Stark shift of cyclopropyl alcohol at 80 kV/cm

Treat cyclopropyl alcohol (SMILES OC1CC1), with the dihedral H–C–O–H near 70°, as a rigid rotor with principal axes a, b and c, ignoring nuclear spin and any torsion or inversion (whose tunnelling can average away a component of a real dipole). Its calculated dipole (B3LYP/def2-SVPD) is 0.49 D along the a axis, 1.28 D along the b axis and 0.74 D along the c axis. With no angular momentum about the field, a state is a function of the field's direction n = (x, y, z) in the frame (a, b, c). In GHz, with its rounded rotational constants, a coupling of 0.5034 per D·kV/cm and L = −i n×∇ on the unit sphere,

H = 16.7 L_x² + 6.89 L_y² + 5.94 L_z² − 19.7x − 51.5y − 29.8z.

Bound its lowest eigenvalue E, and how well 80 kV/cm orients the dipole. All claims are about this model, not about experiment.

Bounds, including derived ones and any figure marked "at least", are rounded outwards (lower ones down, upper ones up), and the field term's minimum is rounded down. Gaps and percentages come from the printed bounds.

The field term alone gives E ≥ −62.6768. To use the kinetic energy, take Barta's bound E ≥ min Hψ/ψ with ψ = exp(k·n). The linear part of this local energy is (12.83k_x − 19.7)x + (22.64k_y − 51.5)y + (23.59k_z − 29.8)z, and the rest is −16.7(n×k)_x² − 6.89(n×k)_y² − 5.94(n×k)_z². Cancelling the linear part, with k ≈ (1.54, 2.27, 1.26), proves E ≥ −128.9, worse than before. The better choice k = (0.5, 1, 0.57) has

Hψ/ψ ≈ −13.285x − 28.86y − 16.354z − 8.179x² + 5.94xy + 3.927xz − 6.911y² + 19.038yz − 18.423z².

Add 23.85(x² + y² + z² − 1), which is zero, and complete the squares:

15.67(x + 0.1895y + 0.1253z − 0.4239)² + 16.38(y + 0.5585z − 0.8043)² + 0.07255(z + 0.1667)² − 37.261.

Done in exact fractions, this gives E ≥ −37.27.

From above, k = (0.7, 1.34, 0.76) has |⟨n⟩| = coth 2|k| − 1/(2|k|) = 0.706811, with |k| = 1.69210, and energy (0.706811/1.69210)(6.415·0.7² + 11.32·1.34² + 11.795·0.76² − 19.7·0.7 − 51.5·1.34 − 29.8·0.76). Hence E ≤ −31.39.

For a convergent ladder, keep the spherical harmonics up to J, and within the rest replace the field term by its minimum, about −62.6768. That lowers H and leaves only shell J + 1 coupled; higher shells lie above 5.94(J + 2)(J + 3) − 62.6768. At J = 0 the coupled levels solve E = −19.7²/[3(−49.85 − E)] − 51.5²/[3(−40.04 − E)] − 29.8²/[3(−39.09 − E)], and the bound is the least of all these.

J | lower | Ritz (upper) | gap/|E| | time
0 | −63 | 0 | 198% | 5 ms
1 | −41 | −26 | 47% | 6 ms
2 | −32.21 | −31.37 | 2.6% | 6 ms
3 | −31.792 | −31.766 | 0.082% | 9 ms
4 | −31.78268 | −31.78221 | 0.0015% | 8 ms
5 | −31.782559 | −31.782553 | 1.9×10⁻⁵% | 8 ms
6 | −31.782558 | −31.782557 | 3.1×10⁻⁶% | 10 ms

So the exponentials miss E by 17% from below and 1.2% from above, and the ladder passes them at J = 2 and J = 3. Second-order perturbation theory, −(19.7²/12.83 + 51.5²/22.64 + 29.8²/23.59)/3 = −61.7, is too low by at least 29. Harmonic libration about the field, with quanta 27.83 and 44.38, gives half their sum less 62.6768, or −26.57, too high by at least 5.2. Taken alone, the dipole along a gives [−7.2752, −7.2751], the dipole along b gives [−23.572, −23.571] and the dipole along c gives [−9.8086, −9.8085]; their sum is too low by at least 8.8.

E is concave in the field, and its slope against the relative field is −√(19.7² + 51.5² + 29.8²)⟨cos⟩, for the angle between dipole and field. At 79.2 and 80.8 kV/cm it is at least −31.33968 and −32.2264, against at most −31.78255 midway. So (−31.33968 + 31.78255)/0.01 ≤ √(19.7² + 51.5² + 29.8²)⟨cos⟩ ≤ (−31.78255 + 32.2264)/0.01, and for cyclopropyl alcohol ⟨cos⟩ lies in [0.7065, 0.7082]. The last Ritz state has ⟨n⟩ = (0.283, 0.568, 0.32), uncertified, for a dipole along (0.314, 0.822, 0.475). The next eigenvalue of this H, 12.83 above E without a field, lies in [−5.009969, −5.009967] by the last row's matrices, which is 26.7725 to 26.7726 above it.

Gaps and ratios use the printed bounds unless stated. Intermediate decimals and uncertified values are each rounded from full precision, but the libration estimate uses the printed ones. The comparisons with E use the table's best bounds, which are tighter than the worked exponentials'.